A ladder of bounds on the lowest ¹Σ⁺, ³Σ⁺ and ³Π levels of CHeH⁷⁺ (line with spacings R and 3R/2, R = 0.8 bohr)

Two electrons move in the continuum around fixed nuclei: C, H and He lie on a line in that order, with spacings R and 3R/2, where R = 0.8. In atomic units Ĥ = h₁ + h₂ + 1/r₁₂, with h = −∇²/2 − 6/r_C − 1/r_H − 2/r_He. Energies omit the nuclear repulsion, 6/0.8 + 2/1.2 + 12/2 ≈ 15.167. The point group is C∞v, of whose rotations about the z axis only multiples of 45° are used to sort the states. In each of the sectors ¹Σ⁺ (totally symmetric), ³Σ⁺ and ³Π (transforming like x), the levels are E₀ ≤ E₁ ≤ …, with each multiplet counted once. Enclose E₀.

Bounds are rounded outwards (lower ones and ρ down, upper ones up). Percentage gaps come from the printed numbers.

The simplest bound unites the centres. With the hydrogen-like g_A = −∇²/2 − 9/r_A, h = (2/3)g_C + (1/9)g_H + (2/9)g_He, so dropping the repulsion and filling each g's shells gives at least −81 for singlets (1s²) and −50.625 for triplets (1s 2s). The states of h below −2.61 are counted by the eigenvalues above 1 of its Birman–Schwinger kernel. Expanding that in 1518 Sturmians, with a bound on the rest, shows that eigenvalue number 19 is at most 0.959, so there are only 18: 8×σ + 4×π + δ. Gaussian orbitals |i⟩ approximate those, and 7×σ + 3×π + δ more allow for correlation. Bounds on their residuals prove h ≥ Σ eᵢ|i⟩⟨i| − 2.61(1 − P), where P projects on all 33. These are the main ones used below, with their radius about the centre of charge, their mean inverse distance from each kind of centre (which shows where they sit) and their e:

orbital | √⟨r²⟩ | ⟨1/r_C⟩ | ⟨1/r_H⟩ | ⟨1/r_He⟩ | e
1σ | 0.600 | 6.00 | 1.26 | 0.50 | −20.262
2σ | 0.741 | 1.48 | 2.08 | 0.79 | −7.763
1π | 0.964 | 1.55 | 1.07 | 0.51 | −6.508
3σ | 1.28 | 1.55 | 0.79 | 0.44 | −6.064
4σ | 1.5 | 0.76 | 0.96 | 1.99 | −5.665
2π | 1.5 | 0.78 | 0.87 | 0.72 | −4.025
5σ | 1.7 | 0.79 | 0.99 | 0.55 | −3.771
3π | 2.0 | 0.74 | 0.62 | 0.38 | −3.277
4π | 2.1 | 0.58 | 0.60 | 0.68 | −2.713

¹Σ⁺ has 15·16/2 (σ⊗σ) + 7·8/2 (π⊗π) + 2·3/2 (δ⊗δ) = 151 configurations. ³Σ⁺ has 15·14/2 (σ⊗σ) + 7·6/2 (π⊗π) + 2·1/2 (δ⊗δ) = 127 configurations. ³Π has 15·7 (σ⊗π) + 7·2 (π⊗δ) = 119 configurations. Without repulsion a configuration has its bare energy, the sum of its e. A state with an electron outside P is only known to lie above −20.262 − 2.61 = −22.872, a ceiling on every bound from these orbitals. Bazley's projection restores part of the repulsion: by Cauchy–Schwarz, 1/r₁₂ is at least the operator that is (Q r₁₂ Q)⁻¹ on a set Q of configurations and 0 elsewhere, so that replacement lowers every level.

Alone in Q, a configuration is lifted by 1/⟨r₁₂⟩, which is less than its true ⟨1/r₁₂⟩, while the others stay at their bare energies. The lowest few are:

sector | configuration | bare | ⟨r₁₂⟩ | bare + 1/⟨r₁₂⟩ | ⟨1/r₁₂⟩
¹Σ⁺ | (1σ)² | −20.262 − 20.262 = −40.524 | 0.3650 | −37.78 | 3.75
¹Σ⁺ | 1σ 2σ | −20.262 − 7.763 = −28.025 | 0.9251 | −26.94 | 1.48
¹Σ⁺ | 1σ 3σ | −20.262 − 6.064 = −26.326 | 0.9345 | −25.26 | 1.50
¹Σ⁺ | 1σ 4σ | −20.262 − 5.665 = −25.927 | 1.805 | −25.37 | 0.742
³Σ⁺ | 1σ 2σ | −20.262 − 7.763 = −28.025 | 0.9600 | −26.98 | 1.25
³Σ⁺ | 1σ 3σ | −20.262 − 6.064 = −26.326 | 0.9625 | −25.29 | 1.25
³Σ⁺ | 1σ 4σ | −20.262 − 5.665 = −25.927 | 1.812 | −25.38 | 0.674
³Σ⁺ | 1σ 5σ | −20.262 − 3.771 = −24.033 | 1.579 | −23.40 | 0.773
³Π | 1σ 1π | −20.262 − 6.508 = −26.770 | 0.8639 | −25.61 | 1.40
³Π | 1σ 2π | −20.262 − 4.025 = −24.287 | 1.610 | −23.67 | 0.755
³Π | 1σ 3π | −20.262 − 3.277 = −23.539 | 1.774 | −22.98 | 0.711
³Π | 1σ 4π | −20.262 − 2.713 = −22.975 | 2.201 | −22.52 | 0.569

With Q made of all configurations of the lowest orbitals (33 s in all), each sector's first two levels are bounded as follows:

orbitals | size of Q in ¹Σ⁺ | E₀ ≥ | E₁ ≥ | size of Q in ³Σ⁺ | E₀ ≥ | E₁ ≥ | size of Q in ³Π | E₀ ≥ | E₁ ≥
1 | 1 | −37.784 | −28.025 | 0 | −28.025 | −26.326 | 0 | −26.770 | −24.287
2 | 3 | −37.750 | −26.923 | 1 | −26.984 | −26.326 | 0 | −26.770 | −24.287
4 | 4 | −37.743 | −26.920 | 1 | −26.984 | −26.326 | 2 | −25.611 | −24.287
5 | 7 | −37.700 | −26.914 | 3 | −26.974 | −25.927 | 3 | −25.605 | −24.287
8 | 13 | −37.681 | −26.873 | 7 | −26.942 | −25.339 | 8 | −25.588 | −23.645
12 | 25 | −37.667 | −26.845 | 16 | −26.922 | −25.304 | 14 | −25.585 | −23.644
18 | 47 | −37.651 | −26.840 | 34 | −26.918 | −25.297 | 36 | −25.554 | −23.626
25 | 84 | −37.560 | −26.797 | 66 | −26.889 | −25.274 | 65 | −25.500 | −23.607
33 | 151 | −37.183 | −26.727 | 127 | −26.854 | −25.255 | 119 | −25.455 | −23.581

For a normalized ψ of K symmetrized correlated Gaussians, λ = ⟨Ĥ⟩ is an upper bound and r = (Ĥ − λ)ψ is the residual. If λ < ρ ≤ E₁, then (Ĥ − E₀)(Ĥ − ρ) ≥ 0, which gives Temple's E₀ ≥ λ − ‖r‖²/(ρ − λ). Even with half its kinetic energy, h is certified to stay above −42. So with T the electrons' kinetic energy and any s > 0, Ĥ + c ≥ (T + s)/2 for c = 84 + s/2. Dividing the product by Ĥ + c discounts the residual's short wavelengths, and gives the weighted bound E₀ ≥ λ − μ(ρ + c)/(ρ − λ) for a certified μ ≥ 2⟨r|(T + s)⁻¹|r⟩. Both norms are rounded up far enough to cover the rounding of λ.

¹Σ⁺ has ρ = −26.727, s = 20 and c = 94:

K | λ | ‖r‖² | μ | Temple's bound | weighted bound | seconds
2 | −36.164 | 631 | 1.63 | −103.1 | −47.784 | 0.05
4 | −36.737 | 433 | 0.435 | −80.0 | −39.661 | 0.1
8 | −36.906 | 146 | 0.0466 | −51.3 | −37.214 | 0.2
16 | −36.9241 | 89.8 | 0.00602 | −45.74 | −36.9639 | 0.5
32 | −36.92649 | 30.6 | 0.000476 | −39.93 | −36.92963 | 1.1
64 | −36.926670 | 10.6 | 2.98×10⁻⁵ | −37.97 | −36.926867 | 4.7
128 | −36.9266800 | 6.41 | 2.63×10⁻⁶ | −37.556 | −36.9266974 | 14

In the last row ρ − λ = 10.1996800, so the weighted bound subtracts 2.63×10⁻⁶·67.273/10.1996800 ≤ 0.0000174.

³Σ⁺ has ρ = −25.255, s = 20 and c = 94:

K | λ | ‖r‖² | μ | Temple's bound | weighted bound | seconds
4 | −26.499 | 272 | 0.387 | −245.2 | −47.886 | 0.09
8 | −26.690 | 196 | 0.218 | −163.3 | −37.134 | 0.2
16 | −26.808 | 113 | 0.0596 | −99.6 | −29.447 | 0.5
32 | −26.836 | 60.2 | 0.0112 | −65.0 | −27.323 | 1
64 | −26.8413 | 23.2 | 0.00111 | −41.5 | −26.8895 | 3.9
128 | −26.84181 | 9.37 | 9.18×10⁻⁵ | −32.75 | −26.84579 | 11
256 | −26.841842 | 5.33 | 1.30×10⁻⁵ | −30.21 | −26.842406 | 37

In the last row ρ − λ = 1.586842, so the weighted bound subtracts 1.30×10⁻⁵·68.745/1.586842 ≤ 0.000564.

³Π has ρ = −23.581, s = 20 and c = 94 (its Gaussians also reach ³Φ, which Bazley's bound puts above −22.872):

K | λ | ‖r‖² | μ | Temple's bound | weighted bound | seconds
4 | −25.237 | 264 | 0.352 | −184.7 | −40.206 | 0.2
8 | −25.401 | 144 | 0.0599 | −104.6 | −27.719 | 0.4
16 | −25.430 | 73.4 | 0.0141 | −65.2 | −25.967 | 0.8
32 | −25.4368 | 26.3 | 0.00170 | −39.7 | −25.5014 | 2.7
64 | −25.43755 | 12.2 | 0.000251 | −32.01 | −25.44708 | 7.2
128 | −25.43763 | 6.21 | 6.59×10⁻⁵ | −28.79 | −25.44013 | 19
256 | −25.437651 | 5.40 | 1.77×10⁻⁵ | −28.35 | −25.438323 | 68

In the last row ρ − λ = 1.856651, so the weighted bound subtracts 1.77×10⁻⁵·70.419/1.856651 ≤ 0.000672.

Here are the lower bounds together. In brackets is each one's gap to the best upper bound, relative to the ionization energy (the ion's ground energy, from a separate trial function, less this level's upper bound: −20.258 + 36.926 = 16.668 for ¹Σ⁺, −20.258 + 26.841 = 6.583 for ³Σ⁺, −20.258 + 25.437 = 5.179 for ³Π).

method | ¹Σ⁺ | ³Σ⁺ | ³Π
united centres | −81 (264%) | −50.625 (361%) | −50.625 (486%)
bare | −40.524 (22%) | −28.025 (18%) | −26.770 (26%)
Bazley, one configuration | −37.784 (5.1%) | −26.984 (2.2%) | −25.613 (3.4%)
Bazley, 33 orbitals | −37.183 (1.5%) | −26.854 (0.18%) | −25.455 (0.33%)
Temple | −37.556 (3.8%) | −30.21 (51%) | −28.35 (56%)
weighted | −36.9266974 (0.00010%) | −26.842406 (0.0086%) | −25.438323 (0.013%)
E₀ ∈ | [−36.9266974, −36.9266800] | [−26.842406, −26.841842] | [−25.438323, −25.437651]

³Σ⁺ − ¹Σ⁺ is in [10.0842740, 10.0848554], and the first row whose bound on ³Σ⁺ proves that order is "bare". ³Π − ¹Σ⁺ is in [11.4883570, 11.4890464], and the first row whose bound on ³Π proves that order is "bare". Adding at least 15.166 for the centres puts ¹Σ⁺ above −21.761, at least 10.586 above separated ground-state C⁴⁺ + He²⁺ + H⁺ (at most −(6 − 5/16)² ≤ −32.347, by a screened 1s² trial function). Adding at least 15.166 for the centres puts ³Σ⁺ above −11.677, at least 8.323 above separated ground-state C⁵⁺ + He⁺ + H⁺ (−18 − 2 = −20). The lowest triplet is ³Σ⁺, as the same methods give ³Π ≥ −25.438323, ³Δ ≥ −23.091 and at least −22.872 in every other sector. The last trial functions have these means, which are not bounds (Σ runs over the electrons, and equivalent centres are averaged):

state | kinetic energy | r₁₂ | 1/r₁₂ | Σ1/r_C | Σ1/r_H | Σ1/r_He
¹Σ⁺ | 32.354 | 0.396 | 3.434 | 11.362 | 2.534 | 1.005
³Σ⁺ | 21.636 | 1.10 | 1.101 | 7.253 | 3.212 | 1.426
³Π | 21.658 | 0.964 | 1.257 | 7.337 | 2.296 | 1.018